An interlayer exciton in a magnetic field

The carriers' planes are d = 0.2 apart, so v = 1/√(r² + 0.04). In excitonic units the relative motion in the continuum plane has H = −½∇² + V, with V = −v + 0.0003125r² for equal masses and zero pseudomomentum in a field B = 0.05. Enclose E, the lowest level with angular momentum m = 1.

Bounds are rounded outwards (lower ones down, upper ones up), and coefficients so as to lower each tangent and raise the parabola. Gaps and percentages come from the printed numbers.

On radial functions, with measure r dr, H = −½(d²/dr² + (1/r)d/dr) + 0.5/r² + V. Near 0, v ≈ 5 − 62.5r², and far out v ≈ 1/r − 0.02/r³. Since V ≥ −1/r, the Coulomb level with no nodes, n = 3/2, gives E ≥ −1²/(2·1.5²) = −2/9. V is convex in 1/r, so it lies above its tangent at r = 2.2, 0.0008 − 0.9944/r. Hence E ≥ 0.0008 − 0.9944²/(2·1.5²) ≥ −0.219. V is concave in r², so it lies below the parabola −0.3837 + 0.008709r² that touches at r = 3.9. Its frequency is ω = √0.017418, so E ≤ −0.3837 + 2ω ≤ −0.1197.

The positive function ψ = r (r + 0.12)^(0.0588) exp(−0.68r) has
  Hψ/ψ = V − 0.2312 + 0.285/r + 0.774984/(r + 0.12) + 0.02767128/(r + 0.12)².
Interval arithmetic shows that this exceeds −0.216 everywhere, so by Barta's theorem E does too.
Some values, each from the unrounded v:
r | r·v | V | tangent | parabola | Hψ/ψ
0.09 | 0.410 | −4.56 | −11.0 | −0.384 | 2.69
0.3 | 0.832 | −2.77 | −3.31 | −0.383 | −0.0526
0.8 | 0.970 | −1.21 | −1.24 | −0.378 | −0.212
2 | 0.995 | −0.496 | −0.496 | −0.349 | −0.213
3 | 0.998 | −0.330 | −0.331 | −0.305 | −0.215
5 | 0.999 | −0.192 | −0.198 | −0.166 | −0.214
8 | 1.00 | −0.105 | −0.124 | 0.174 | −0.205
20 | 1.00 | 0.0750 | −0.0489 | 3.10 | −0.103

Temple's E ≥ ⟨H⟩ − variance/(ρ − ⟨H⟩) needs a floor ρ under all but one level of m = 1. The tangent at r = 5.8, with n = 5/2, gives 0.0313 − 1.121²/(2·2.5²) ≥ −0.0693. That is used as ρ. The trial φ = r (1 + 0.96r)exp(−0.96r) has Hφ = r (1.8432 − 0.442368r)exp(−0.96r) + Vφ, so ⟨H⟩ ≈ 0.230400 − 0.443142 + 0.002967 = −0.209775, the first term being kinetic, with variance 0.00538. Subtracting 0.00538/0.140 gives E ≥ −0.249.

Lehmann's and Ritz's bounds from r (1 + αr)exp(−αr), with a geometric sequence of α chosen afresh in each row. The moments (uncertified) are Ritz's, and the variance is that of the mixture with the highest Temple bound. Gaps are relative to the last ⟨v⟩.
functions | first α | ratio | ⟨r⟩ | ⟨v⟩ | variance | lower | upper | gap/⟨v⟩ | seconds, given the α
1 | 0.96 | – | 2.81 | 0.443 | 0.0054 | −0.249 | −0.209 | 0.093 | 0.009
2 | 0.88 | 3 | 2.97 | 0.432 | 3.3e-4 | −0.2150 | −0.2127 | 0.0053 | 0.01
3 | 0.88 | 2 | 2.92 | 0.439 | 8.1e-5 | −0.21323 | −0.21274 | 0.0011 | 0.01
5 | 0.7 | 1.5 | 3.02 | 0.431 | 3.0e-5 | −0.213127 | −0.213049 | 1.8e-4 | 0.02
8 | 0.5 | 1.5 | 3.02 | 0.431 | 3.9e-7 | −0.2130781 | −0.2130754 | 6.3e-6 | 0.02
12 | 0.6 | 1.3 | 3.02 | 0.431 | 2.3e-9 | −0.213075812 | −0.213075797 | 3.5e-8 | 0.03

So −0.213075812 ≤ E ≤ −0.213075797. Half of the variance comes from r < 0.47 with one function, and from r < 0.82 with 12. Relative to ⟨v⟩, the earlier lower bounds fall short of the best upper one by 2.1% (Coulomb), 1.4% (tangent) and 0.68% (Barta).

Some low levels:
m, level | tangent | parabola | lower | upper
0, 1 | −1.466 | −0.48 | −1.01274 | −1.01272
1, 1 | −0.219 | −0.1197 | −0.21308 | −0.21307
0, 2 | −0.219 | −0.0356 | −0.16714 | −0.16713
2, 1 | −0.0693 | −0.0356 | −0.06308 | −0.06307
1, 2 | −0.0693 | 0.0114 | −0.05449 | −0.05448
0, 3 | −0.0693 | 0.0486 | −0.03604 | −0.03602
So 2p lies at least 0.0459 below 2s.